Weighted clusters for the spin-1 bilinear-biquadratic model on the maple-leaf lattice, J = (1, 0.5, 1), b = 1.5

Spins 1 sit on the infinite maple-leaf lattice (3⁴.6). Its 2D cell has six sites (A1 to A6), and A4(0,−1) is A4 shifted by (0,−1) cells. Each cell's 15 bonds form three symmetry classes:
class 1, J₁ = 1: A1–A2, A1–A5, A2–A5, A3–A4, A3–A6, A4–A6 (making triangles)
class 2, J₂ = 0.5: A1–A4(0,−1), A2–A6, A3–A5(−1,0) (making dimers)
class 3, J₃ = 1: A1–A3(1,0), A1–A6(0,−1), A2–A3, A2–A4(0,−1), A4–A5(−1,0), A5–A6 (making hexagons)
H = Σ J [Sᵢ·Sⱼ + b (Sᵢ·Sⱼ)²] counts each bond once, with b = 1.5 and ħ = 1. Bound the ground-state energy per site, e.

Bounds are rounded outwards (lower ones down, upper ones up). Gaps and percentages come from the printed numbers.

Let c₁, c₂, c₃ be the means of ⟨S·S⟩ over each class and q₁, q₂, q₃ those of ⟨(S·S)²⟩ over each class. Then e = c₁ + 0.25 c₂ + c₃ + 1.5 q₁ + 0.375 q₂ + 1.5 q₃. One bond has S·S = −2, −1, 1 at total spin 0, 1, 2, with levels 4, 0.5, 2.5 in classes 1 and 3; 2, 0.25, 1.25 in class 2. Term by term, e ≥ 2 × 0.5 + (1/2) × 0.25 = 1.1250.

Any state bounds e from above. These repeat a unit along the given cell vectors, perhaps with commuting or disjoint gates on top, so that interval arithmetic can evaluate them on the infinite lattice.
optimized unit | repeated by | e ≤
18 unentangled spins | (1,2) (1,−1) | 3.375 + 10⁻⁶
two 9-site clusters | (1,2) (1,−1) | 2.9068
two 9-site clusters joined by four 3-site and three 2-site gates | (1,2) (1,−1) | 2.8825

For Anderson's cluster bound, spread one cell's total couplings, 6 for c₁, 1.5 for c₂, 6 for c₃, 9 for q₁, 2.25 for q₂ and 9 for q₃, over the matching terms in a cluster, to make an operator W. Averaged over its symmetry copies, ⟨W⟩ = 6e in the ground state, so e ≥ λ/6 for its lowest eigenvalue λ. The weights can be tuned, and other terms added with weights that cancel over equivalent places, since neither changes that average. These are six of 44 clusters tried with tuned weights, each the best trade-off of bound and simplicity in its size range, except III, picked as a weaker contrast:
I, a class-2 bond with two of its six neighbours: A1, A4(0,−1), A2, A6(0,−1)
II, A1 with four of its five neighbours: A1, A3(1,0), A5, A2, A6(0,−1)
III, a class-1 triangle with three of its six neighbours: A1, A2, A5, A6, A3(1,0), A4(0,−1)
IV, A1 with its five neighbours and one further site: A1, A3(1,0), A5, A2, A4(0,−1), A6(0,−1), A4(1,0)
V, A1 with its five neighbours and two further sites: A1, A3(1,0), A5, A2, A4(0,−1), A6(0,−1), A4(1,0), A6
VI, a class-1 triangle with its six neighbours: A1, A2, A5, A6, A3(1,0), A4(0,−1), A3, A4(1,0), A6(0,−1)

The table has certified lower bounds on e, with the number of free weights in brackets. The gap is from a row's best bound to the best trial state's energy, relative to 1.6175, that state's depth below the infinite-temperature energy 4.5.
cluster | sites | bonds by class | equal weights | tuned weights | added pair terms | added four-site terms | gap | seconds
I | 4 | 2+1+2 | 2.2191 | none free | none free | none free | 41% | <0.1
II | 5 | 3+1+2 | 2.2875 | 2.3397 (6) | none free | none free | 34% | <0.1
III | 6 | 3+3+3 | 2.3303 | none free | none free | none free | 34% | <0.1
IV | 7 | 5+2+4 | 2.4426 | 2.5992 (16) | 2.6110 (22) | 2.6205 (37) | 16% | 2
V | 8 | 5+3+5 | 2.4908 | 2.6369 (20) | 2.6507 (36) | 2.6540 (126) | 14% | 42
VI | 9 | 6+3+6 | 2.4444 | 2.6544 (4) | none free | not run | 14% | 3
On VI, tuned weights close 48% of the gap from 2.4444 and added pair terms none. The 5 sites of II beat the 6 of III by 0.0094.

Number the sites of VI from 1 to 9. Each row's terms share its weight evenly.
for | terms | equal weight | mean in a ground state of that W | tuned weight
c₁ | 1–2, 1–3, 2–3 | 3 | −0.180 | 5.2
c₁ | 4–7, 5–8, 6–9 | 3 | −0.868 | 0.8
c₂ | 1–6, 2–4, 3–5 | 1.5 | −0.863 | 1.5
c₃ | 1–5, 2–6, 3–4 | 3 | −0.206 | 3.3
c₃ | 1–9, 2–7, 3–8 | 3 | −0.784 | 2.7
q₁ | 1–2, 1–3, 2–3 | 4.5 | 1.197 | 8
q₁ | 4–7, 5–8, 6–9 | 4.5 | 1.012 | 1
q₂ | 1–6, 2–4, 3–5 | 2.25 | 1.016 | 2.25
q₃ | 1–5, 2–6, 3–4 | 4.5 | 1.170 | 5.5
q₃ | 1–9, 2–7, 3–8 | 4.5 | 1.019 | 3.5
Equal weights let c₁ be −0.868 on 4–7 but −0.180 on the equivalent 1–2. Tuning gives these two terms the weights 0.27 and 1.7, and both means become −0.551 in a mixture of the tuned W's lowest states. For total Sᶻ = 0, 1, 2, 3, 4, W's lowest levels are 15.9263, 16.2260, 16.2260, 16.5012, 16.9458, and no other sector goes below the least of them. With these rounded weights, interval Cholesky factorization proves W ≥ 15.9262, so e ≥ 2.6543. The table's 2.6544 comes from a separate certificate, with the weights tuned to seven decimals.

The best lower bound is the table's entry for VI with tuned weights, whose certificate isn't printed. So 2.6544 ≤ e ≤ 2.8825, which is 0.4925 to 0.7206 below the unentangled state's 3.375. Diagonalizing 12 sites with periods (1,2) (1,0) gives an uncertified 2.7409.
uncertified mean | optimum of cluster VI | best trial state | difference × coefficient in e
c₁ | −0.5513 | −0.8663 | −0.3150
c₂ | −0.4128 | 0.0223 | 0.1088
c₃ | −0.3453 | −0.1252 | 0.2201
q₁ | 1.0640 | 1.0127 | −0.0770
q₂ | 1.1271 | 1.3637 | 0.0887
q₃ | 1.0903 | 1.2252 | 0.2024
The last column adds up to 0.2280, which differs from cluster VI's gap of 0.2281 owing to rounding.

Retuning cluster V, without added terms, at other values of b gives these bounds, beside some of its uncertified means:
b | e ≥ | q₁ | q₂ | q₃
0 | −1.9112 | 1.60 | 1.10 | 2.41
0.5 | −0.0163 | 1.27 | 1.18 | 1.59
1 | 1.3894 | 1.12 | 1.19 | 1.18
2 | 3.8310 | 1.03 | 1.10 | 1.05
2.5 | 5.0009 | 1.02 | 1.07 | 1.03
3.5 | 7.3044 | 1.01 | 1.04 | 1.02
Used as a trial state at another b, the original ground state has energy e + (q₁ + 0.25 q₂ + q₃)(b − 1.5), which can't be below that row's bound. Since e ≤ 2.8825, b = 0.5 gives q₁ + 0.25 q₂ + q₃ ≤ (−0.0163 − 2.8825)/(−1) ≤ 2.899.